Certifying the spin gap of tetrathiafulvalene in the Hubbard model

The molecule is C₆H₄S₄, with the SMILES C1=CSC(=C2SC=CS2)S1. Its 10 heavy atoms, numbered in that order, have one π orbital each, and the 11 bonds are 1–2–…–9, 1–10, 4–10 and 5–9. The Hamiltonian is H = −t Σ hᵢⱼ + Σ εᵢnᵢ + U Σ nᵢ↑nᵢ↓, where hᵢⱼ = Σσ (c†ᵢσ cⱼσ + h.c.) hops along a bond. Here t = 1 and U = 1.5, so energies are in units of t. The site energy εᵢ is −1.75 on sulfurs 3, 6, 9 and 10, and 0 elsewhere.

For 14 π electrons in this finite lattice model, E(S) is the lowest energy with total spin S. Which spin lies lowest, and by how much?

Bounds are rounded outwards (lower ones down, upper ones up). Gaps and percentages come from the rounded numbers.

The Hückel levels are −3.147, −2.822, −2.075 (twice), −1, −0.587, 0.397, 1.325 (twice) and 1.659, so 14 free electrons close a shell below a gap of 0.928.

S | multiplets | free electrons | E(S) ≤ (numerical eigenvector)
0 | 4,950 | −22.62 | −15.153
1 | 6,930 | −21.69 | −14.420
2 | 2,310 | −19.78 | −13.045
3 | 210 | −17.12 | −11.119

The trial states suggest Δ = E(1) − E(0) ≈ 0.733, but a positive lower bound on Δ needs a lower bound on E(1) above −15.153. We minimize ⟨H⟩ over moments for which ⟨A†B⟩ is a positive semidefinite matrix, and verify the dual solution in interval arithmetic. The sector enters as ⟨A†Z⟩ = 0 for Z = Σnᵢ − 14 and the total Sᶻ − S and S⁺, which annihilate a multiplet's top state. Moments are averaged over the eight permutations of the atoms that preserve H. Rung 0 draws A and B from 1, cᵢσ, nᵢ, nᵢ↑nᵢ↓, cᵢ↑cᵢ↓ and the spins Sᵢ, and each later rung adds a family, all together with adjoints, spin-rotated images and i ↔ j.

rung | added | moments | seconds | E(0) ≥ | E(1) ≥ | Δ ≥ | Δ ≤
0 | – | 85 and 150 | 0.3 | −16.620 | −15.692 | −0.539 | 2.200
1 | nᵢ↓cᵢ↑ on the 10 atoms | 116 and 212 | 0.3 | −15.372 | −14.741 | 0.412 | 0.952
2 | Sᶻᵢcⱼ↑ + S⁻ᵢcⱼ↓ on the 11 bonds | 228 and 446 | 1.0 | −15.189 | −14.553 | 0.600 | 0.769
3 | Sᶻᵢcₖ↑ + S⁻ᵢcₖ↓ on the 14 pairs i, k two bonds apart | 445 and 942 | 4.5 | −15.170 | −14.524 | 0.629 | 0.750
4 | c†ⱼ↓cᵢ↑cᵢ↓ on the 11 bonds | 674 and 1422 | 8.0 | −15.167 | −14.490 | 0.663 | 0.747
5 | c†ᵢσ cⱼσ′ and cᵢσ cⱼσ′ on the 11 bonds | 774 and 1679 | 13 | −15.161 | −14.462 | 0.691 | 0.741
6 | nᵢcⱼ↑ on the 11 bonds | 1056 and 2252 | 23 | −15.158 | −14.447 | 0.706 | 0.738

Rung 1 is the first to prove Δ > 0, and the last bracket is 4.4% as wide as the expected gap. For the other spins, rung 0 without the condition on S⁺ gives E(S) ≥ −13.765 for all S ≥ 2. So the ground state is a singlet, and these bounds put every other spin at least 0.706 higher. The differences of each rung's two lower bounds, 0.631, 0.636, 0.646, 0.677, 0.699 and 0.711 from rung 1 on, are only estimates. At rung 5, a rotation-invariant mixture with only ⟨S²⟩ ≥ 2 has 774 moments and gives E(1) ≥ −14.924, a loss of 0.462. Keeping Sᶻ = 1 but dropping the condition on S⁺ gives −14.463, a loss of 0.001.

Some uncertified moments at rung 6, beside the symmetry-averaged trial states', are:

moment | S = 0, optimum | S = 0, trial | S = 1, optimum | S = 1, trial
⟨Sᶻ₁⟩ | 0.000 | 0.000 | 0.146 | 0.146
⟨Sᶻ₃⟩ | 0.000 | 0.000 | 0.065 | 0.065
⟨Sᶻ₄⟩ | 0.000 | 0.000 | 0.080 | 0.078
⟨h₁₂⟩ | 1.647 | 1.651 | 1.129 | 1.136
⟨h₁,₁₀⟩ | 0.715 | 0.714 | 0.714 | 0.708
⟨h₃₄⟩ | 0.558 | 0.556 | 0.806 | 0.814
⟨h₄₅⟩ | 1.486 | 1.490 | 1.163 | 1.175
electrons per orbital at −0.587 | 1.963 | 1.961 | 1.933 | 1.947
electrons per orbital at 0.397 | 1.943 | 1.953 | 1.038 | 1.029
electrons per orbital at 1.325 | 0.053 | 0.050 | 0.520 | 0.521
electrons per orbital at 1.659 | 0.043 | 0.042 | 0.042 | 0.029